When does the finite-range well 1 − r + r² first bind in two dimensions, |m| = 1? Pointwise and averaged bounds

Take H = −∇² − g v(r) (ħ = 1, mass ½) in the continuum in two dimensions, with v(r) = 1 − r + r² for r < 1 and v = 0 beyond. Bound states with |m| = 1 appear at g = g₁, g₂, …. Write the radial function at zero energy as r f, and bound g₁ by iterating from f₀ = 1 − 2r/3. Compare the start 1 − r⁴/3, and the case of |m| = 2.

Bounds are rounded outwards (lower ones down, upper ones up), and Temple's parameter ρ is rounded down. Errors and gaps come from the printed numbers.

Let h = Gf be the bounded solution of −h″ − 3h′/r = v f on r ≤ 1 with h′(1) = −2h(1), which joins on to the radial function 1/r outside. G has a positive kernel and eigenvalues 1/gⱼ, so g₁ lies between the extremes of f/Gf for any positive f (Collatz–Wielandt). Put fₙ₊₁ = Gfₙ.

v f₀ = 1 − 5r/3 + 5r²/3 − 2r³/3
f₁ = 41/360 − r²/8 + r³/9 − 5r⁴/72 + 2r⁵/105
f₀/f₁ has its minimum (1/3)/(25/504) = 168/25 = 6.72 at r = 1, and has its maximum 1/(41/360) = 360/41 ≈ 8.7805 at r = 0. Indeed f₀ − (168/25)f₁ = (1 − r)²(88 − 74r + 79r² − 48r³)/375 ≥ 0.
v f₁ = 41/360 − 41r/360 − r²/90 + 17r³/72 − 11r⁴/36 + 503r⁵/2520 − 223r⁶/2520 + 2r⁷/105
f₂ = 13577/846720 − 41r²/2880 + 41r³/5400 + r⁴/2160 − 17r⁵/2520 + 11r⁶/1728 − 503r⁷/158760 + 223r⁸/201600 − 2r⁹/10395
f₁/f₂ has its minimum (25/504)/(2573/356400) = 123750/18011 ≈ 6.8708 at r = 1, and has its maximum (41/360)/(13577/846720) = 96432/13577 ≈ 7.1026 at r = 0. Then f₃ is found in the same way, but not written out.

G is symmetric, so aᵢ₊ⱼ = ∫₀¹ r³ v fᵢ fⱼ dr depends only on i + j, and each aₖ/aₖ₊₁ is a Rayleigh quotient above g₁.
a₀ = 1/4 − 7/15 + 25/54 − 16/63 + 1/18 = 181/3780 ≈ 0.04788360
a₁ = 20723/2993760 ≈ 0.006922065, a₀/a₁ = 143352/20723 ≈ 6.917531
a₂ ≈ 0.00100176616, a₁/a₂ ≈ 6.909861
a₃ ≈ 0.000145005641, a₂/a₃ ≈ 6.908463
a₄ ≈ 0.0000209903479, a₃/a₄ ≈ 6.908206

Temple's inequality needs a number ρ ≤ g₂. Here Tr G = ∫₀¹ r v dr/2 = 5/24 ≈ 0.20833, so g₁ ≤ a₁/a₂ ≤ 6.91 gives g₂ ≥ 1/(5/24 − 1/6.91) ≥ 15.7. With ρ = 15.7, g₁ ≥ (ρaₖ₊₁ − aₖ)/(ρaₖ₊₂ − aₖ₊₁) if the numerator is positive, and k = 0 gives about 0.0607928/0.00880566. The row for fₙ gives the extremes of fₙ₋₁/fₙ, and then Temple's lower and Rayleigh's upper bound from the unrounded moments up to a₂ₙ, each pair with its relative gap.

iterate | least ratio | greatest | gap/g₁ | Temple | Rayleigh | gap/g₁
f₁ | 6.72 | 8.79 | 30% | 6.9038 | 6.9099 | 0.088%
f₂ | 6.870 | 7.11 | 3.5% | 6.90800 | 6.908206 | 0.0030%
f₃ | 6.9009 | 6.940 | 0.57% | 6.9081420 | 6.9081491 | 0.00010%

A validated node count gives 6.908147023 < g₁ < 6.908147024, and g₂ ≈ 37.17. Measured from the middle of that interval, the last step divided the least ratio's error by 5.3 and Rayleigh's by 28. Knowing g₂ ≥ 37.1 would raise Temple's bound at f₂ to 6.90814670, and cut its error from 0.0021% to 4.7×10⁻⁶%.

Starting instead from f₀ = 1 − r⁴/3:
v f₀ = 1 − r + r² − r⁴/3 + r⁵/3 − r⁶/3
f₁ = 185/1008 − r²/8 + r³/15 − r⁴/24 + r⁶/144 − r⁷/189 + r⁸/240
f₀/f₁ has its minimum 1/(185/1008) = 1008/185 ≈ 5.4486 at r = 0, and has its maximum (2/3)/(193/2160) = 1440/193 ≈ 7.4611 at r = 1. Indeed f₀ − (1008/185)f₁ = r²(1890 − 1008r − 295r² − 105r⁴ + 80r⁵ − 63r⁶)/2775 ≥ 0.
v f₁ = 185/1008 − 185r/1008 + 59r²/1008 + 23r³/120 − 7r⁴/30 + 13r⁵/120 − 5r⁶/144 − 37r⁷/3024 + 31r⁸/1890 − 143r⁹/15120 + r¹⁰/240
f₂ = 302479/10886400 − 185r²/8064 + 37r³/3024 − 59r⁴/24192 − 23r⁵/4200 + 7r⁶/1440 − 13r⁷/7560 + r⁸/2304 + 37r⁹/299376 − 31r¹⁰/226800 + r¹¹/15120 − r¹²/40320
f₁/f₂ has its minimum (185/1008)/(302479/10886400) = 1998000/302479 ≈ 6.6054 at r = 0, and has its maximum (193/2160)/(10193/798336) = 356664/50965 ≈ 6.9982 at r = 1.
a₀ = 1/4 − 1/5 + 1/6 − 1/12 + 2/27 − 1/15 + 1/108 − 1/117 + 1/126 = 2447/16380 ≈ 0.1493895
a₁ = 4375999/203575680 ≈ 0.02149569, a₀/a₁ ≈ 6.949743
a₂ ≈ 0.0031082152, a₁/a₂ ≈ 6.915765
So a₁/a₂ gives g₁ ≤ 6.9158, an error of 0.11% instead of 0.025%, and f₁/f₂ lies between 6.60 and 6.999, a gap of 5.8% instead of 3.5%.

For |m| = 2, the radial function is r²f, −h″ − 5h′/r = v f with h′(1) = −4h(1), and aᵢ₊ⱼ = ∫₀¹ r⁵ v fᵢ fⱼ dr. From f₀ = 1 − 4r/5:
v f₀ = 1 − 9r/5 + 9r²/5 − 4r³/5
f₁ = 19/400 − r²/12 + 3r³/35 − 9r⁴/160 + 4r⁵/225
f₀/f₁ has an interior minimum just above 17.22 at r ≈ 0.70, and has its maximum 1/(19/400) = 400/19 ≈ 21.053 at r = 0.
v f₁ = 19/400 − 19r/400 − 43r²/1200 + 71r³/420 − 757r⁴/3360 + 8051r⁵/50400 − 533r⁶/7200 + 4r⁷/225
f₂ = 273331/101606400 − 19r²/4800 + 19r³/8400 + 43r⁴/38400 − 71r⁵/18900 + 757r⁶/201600 − 8051r⁷/3880800 + 533r⁸/691200 − 4r⁹/26325
f₁/f₂ has an interior minimum just above 17.343 at r ≈ 0.69, and has its maximum (19/400)/(273331/101606400) = 4826304/273331 ≈ 17.657 at r = 0.
a₀ = 1/6 − 13/35 + 81/200 − 56/225 + 8/125 = 967/63000 ≈ 0.01534921
a₁ = 9101/10296000 ≈ 0.0008839355, a₀/a₁ = 1106248/63707 ≈ 17.36462
a₂ ≈ 0.000050907700, a₁/a₂ ≈ 17.36349
a₃ ≈ 2.9319069×10⁻⁶, a₂/a₃ ≈ 17.36334
a₄ ≈ 1.6885635×10⁻⁷, a₃/a₄ ≈ 17.36332
Tr G² = 4169/1128960 ≈ 0.0036928 and g₁ ≤ a₁/a₂ ≤ 17.37 allow ρ = 51.4. Temple's quotient at f₂ is about 0.0000997923145/(5.74730949×10⁻⁶), so the moments give 17.3633096 ≤ g₁ ≤ 17.3633204, while f₁/f₂ lies between 17.343 and 17.66. These gaps are 0.000062% and 1.8% of the node count's g₁ ≈ 17.36332.